How many bosons? The ground state of the Bose–Hubbard model on a star with three arms

The bonds ⟨ij⟩ are 1–2, 1–3, 1–4. Any number N of bosons have H = −Σ t(bᵢ†bⱼ + bⱼ†bᵢ) + Σ U nᵢ(nᵢ − 1)/2 − μN. Enclose the lowest eigenvalue E₀ for
  (a) t = 1; U = 12; μ = 2
  (b) t = 1; U = 12; μ = −1

Bounds are rounded outwards (lower ones down, upper ones up). Percentages come from the rounded numbers as printed.

(a) For positive ψ and no positive off-diagonal element, the least ratio Hψ/ψ is a lower bound (Barta). For one boson, the hopping maps (7, 4, 4, 4) to (−12, −7, −7, −7), so it gives each boson at least −7/4. The energy is thus at least −(15/4)N plus 12 times the number of pairs that share a site when the bosons are spread evenly. For N = 0, 1, 2, … that is 0, −15/4, −15/2, −45/4, −15, −27/4, 3/2, 39/4, and this convex bound rises from there. Within each sector below, H is written without −μN, and E(N) is its lowest level.

Take N = 4. Use the symmetric wavefunction ψ of the N positions, labelled by the sites' occupations. A hop from a site with n bosons then carries a factor n. No off-diagonal element is positive, so by Perron–Frobenius some ground state is nonnegative and has every symmetry. Up to the site permutations (2 3 4) and (2 3), the amplitudes (with their weights) are ψ₁ on 4000 (1), ψ₂ on 3100 (12), ψ₃ on 2200 (18), ψ₄ on 2110 (36), ψ₅ on 1300 (12), ψ₆ on 1210 (72), ψ₇ on 1111 (24), ψ₈ on 0400 (3), ψ₉ on 0310 (24), ψ₁₀ on 0220 (18), ψ₁₁ on 0211 (36). The weight w counts the configurations that share an amplitude, times N!/Π nᵢ!. H is symmetric for the squared norm Σ wψ², and ⟨H⟩ = Σ wψ(Hψ)/Σ wψ². On the amplitudes, H acts as
  (Hψ)₁ = 72ψ₁ − 12ψ₂
  (Hψ)₂ = −ψ₁ + 36ψ₂ − 3ψ₃ − 6ψ₄
  (Hψ)₃ = −2ψ₂ + 24ψ₃ − 2ψ₅ − 4ψ₆
  (Hψ)₄ = −2ψ₂ + 12ψ₄ − 4ψ₆ − 2ψ₇
  (Hψ)₅ = −3ψ₃ + 36ψ₅ − ψ₈ − 2ψ₉
  (Hψ)₆ = −ψ₃ − 2ψ₄ + 12ψ₆ − ψ₉ − ψ₁₀ − ψ₁₁
  (Hψ)₇ = −3ψ₄ − 3ψ₁₁
  (Hψ)₈ = −4ψ₅ + 72ψ₈
  (Hψ)₉ = −ψ₅ − 3ψ₆ + 36ψ₉
  (Hψ)₁₀ = −4ψ₆ + 24ψ₁₀
  (Hψ)₁₁ = −2ψ₆ − 2ψ₇ + 12ψ₁₁
ψ = (1, 2, 1, 7, 1, 2, 37, 1, 1, 1, 6) gives Hψ = (48, 26, 10, −2, 30, 1, −39, 68, 29, 16, −6), with ratios of about 48, 13, 10, −0.29, 30, 0.5, −1.05, 68, 29, 16, −1. The least gives E(4) ≥ −39/37 ≥ −1.0541, and ⟨H⟩ = (48 + 624 + 180 − 504 + 360 + 144 − 34632 + 204 + 696 + 288 − 1296)/(1 + 48 + 18 + 1764 + 12 + 288 + 32856 + 3 + 24 + 18 + 1296) = −4236/4541 ≤ −0.9328. With μ that is [−9.0541, −8.9328].

Take N = 3. The amplitudes (with their weights) are ψ₁ on 3000 (1), ψ₂ on 2100 (9), ψ₃ on 1200 (9), ψ₄ on 1110 (18), ψ₅ on 0300 (3), ψ₆ on 0210 (18), ψ₇ on 0111 (6). Now
  (Hψ)₁ = 36ψ₁ − 9ψ₂
  (Hψ)₂ = −ψ₁ + 12ψ₂ − 2ψ₃ − 4ψ₄
  (Hψ)₃ = −2ψ₂ + 12ψ₃ − ψ₅ − 2ψ₆
  (Hψ)₄ = −2ψ₂ − 2ψ₆ − ψ₇
  (Hψ)₅ = −3ψ₃ + 36ψ₅
  (Hψ)₆ = −ψ₃ − 2ψ₄ + 12ψ₆
  (Hψ)₇ = −3ψ₄
ψ = (2, 8, 2, 27, 1, 4, 36) gives Hψ = (0, −18, −1, −60, 30, −8, −81), with ratios of about 0, −2.25, −0.5, −2.22, 30, −2, −2.25. The least gives E(3) ≥ −9/4 = −2.25, and ⟨H⟩ = (−1296 − 18 − 29160 + 90 − 576 − 17496)/(4 + 576 + 36 + 13122 + 3 + 288 + 7776) ≤ −2.2222. With μ that is [−8.25, −8.2222].

Every untreated N is above −8.9328 by the first list. Comparing the intervals, the ground state has N = 4.

Hence −9.0541 ≤ E₀ ≤ −8.9328, a gap of 1.4% of the trial energy's depth below the vacuum (at 0). Numerically (uncertified) E₀ ≈ −8.9922, so the lower bound has 51% of the slack.

(b) For one boson, the hopping maps (7, 4, 4, 4) to (−12, −7, −7, −7), so it gives each boson at least −7/4. The energy is thus at least −(3/4)N plus 12 times the number of pairs that share a site when the bosons are spread evenly. For N = 0, 1, 2, … that is 0, −3/4, −3/2, −9/4, −3, 33/4, 39/2, 123/4, and this convex bound rises from there.

Take N = 4. Up to the site permutations (2 3 4) and (2 3), the amplitudes (with their weights) are ψ₁ on 4000 (1), ψ₂ on 3100 (12), ψ₃ on 2200 (18), ψ₄ on 2110 (36), ψ₅ on 1300 (12), ψ₆ on 1210 (72), ψ₇ on 1111 (24), ψ₈ on 0400 (3), ψ₉ on 0310 (24), ψ₁₀ on 0220 (18), ψ₁₁ on 0211 (36). Now
  (Hψ)₁ = 72ψ₁ − 12ψ₂
  (Hψ)₂ = −ψ₁ + 36ψ₂ − 3ψ₃ − 6ψ₄
  (Hψ)₃ = −2ψ₂ + 24ψ₃ − 2ψ₅ − 4ψ₆
  (Hψ)₄ = −2ψ₂ + 12ψ₄ − 4ψ₆ − 2ψ₇
  (Hψ)₅ = −3ψ₃ + 36ψ₅ − ψ₈ − 2ψ₉
  (Hψ)₆ = −ψ₃ − 2ψ₄ + 12ψ₆ − ψ₉ − ψ₁₀ − ψ₁₁
  (Hψ)₇ = −3ψ₄ − 3ψ₁₁
  (Hψ)₈ = −4ψ₅ + 72ψ₈
  (Hψ)₉ = −ψ₅ − 3ψ₆ + 36ψ₉
  (Hψ)₁₀ = −4ψ₆ + 24ψ₁₀
  (Hψ)₁₁ = −2ψ₆ − 2ψ₇ + 12ψ₁₁
ψ = (1, 2, 1, 7, 1, 2, 37, 1, 1, 1, 6) gives Hψ = (48, 26, 10, −2, 30, 1, −39, 68, 29, 16, −6), with ratios of about 48, 13, 10, −0.29, 30, 0.5, −1.05, 68, 29, 16, −1. The least gives E(4) ≥ −39/37 ≥ −1.0541, and ⟨H⟩ = (48 + 624 + 180 − 504 + 360 + 144 − 34632 + 204 + 696 + 288 − 1296)/(1 + 48 + 18 + 1764 + 12 + 288 + 32856 + 3 + 24 + 18 + 1296) = −4236/4541 ≤ −0.9328. With μ that is [2.9459, 3.0672].

Take N = 3. The amplitudes (with their weights) are ψ₁ on 3000 (1), ψ₂ on 2100 (9), ψ₃ on 1200 (9), ψ₄ on 1110 (18), ψ₅ on 0300 (3), ψ₆ on 0210 (18), ψ₇ on 0111 (6). Now
  (Hψ)₁ = 36ψ₁ − 9ψ₂
  (Hψ)₂ = −ψ₁ + 12ψ₂ − 2ψ₃ − 4ψ₄
  (Hψ)₃ = −2ψ₂ + 12ψ₃ − ψ₅ − 2ψ₆
  (Hψ)₄ = −2ψ₂ − 2ψ₆ − ψ₇
  (Hψ)₅ = −3ψ₃ + 36ψ₅
  (Hψ)₆ = −ψ₃ − 2ψ₄ + 12ψ₆
  (Hψ)₇ = −3ψ₄
ψ = (2, 8, 2, 27, 1, 4, 36) gives Hψ = (0, −18, −1, −60, 30, −8, −81), with ratios of about 0, −2.25, −0.5, −2.22, 30, −2, −2.25. The least gives E(3) ≥ −9/4 = −2.25, and ⟨H⟩ = (−1296 − 18 − 29160 + 90 − 576 − 17496)/(4 + 576 + 36 + 13122 + 3 + 288 + 7776) ≤ −2.2222. With μ that is [0.75, 0.7778].

Take N = 2. The amplitudes (with their weights) are ψ₁ on 2000 (1), ψ₂ on 1100 (6), ψ₃ on 0200 (3), ψ₄ on 0110 (6). Now
  (Hψ)₁ = 12ψ₁ − 6ψ₂
  (Hψ)₂ = −ψ₁ − ψ₃ − 2ψ₄
  (Hψ)₃ = −2ψ₂ + 12ψ₃
  (Hψ)₄ = −2ψ₂
ψ = (16, 38, 6, 33) gives Hψ = (−36, −88, −4, −76), with ratios of about −2.25, −2.32, −0.67, −2.30. The least gives E(2) ≥ −44/19 ≥ −2.3158, and ⟨H⟩ = (−576 − 20064 − 72 − 15048)/(256 + 8664 + 108 + 6534) ≤ −2.2979. With μ that is [−0.3158, −0.2979].

Take N = 1. The amplitudes (with their weights) are ψ₁ on 1000 (1), ψ₂ on 0100 (3). Now
  (Hψ)₁ = −3ψ₂
  (Hψ)₂ = −ψ₁
ψ = (26, 15) gives Hψ = (−45, −26), with ratios of about −1.73, −1.73. The least gives E(1) ≥ −26/15 ≥ −1.7334, and ⟨H⟩ = (−1170 − 1170)/(676 + 675) = −2340/1351 ≤ −1.7320. With μ that is [−0.7334, −0.7320].

Every untreated N is above −0.7320 by the first list. Comparing the intervals, the ground state has N = 1.

Hence −0.7334 ≤ E₀ ≤ −0.7320, a gap of 0.19% of the trial energy's depth below the vacuum (at 0). Numerically E₀ ≈ −0.73205, so the lower bound has 96% of the slack.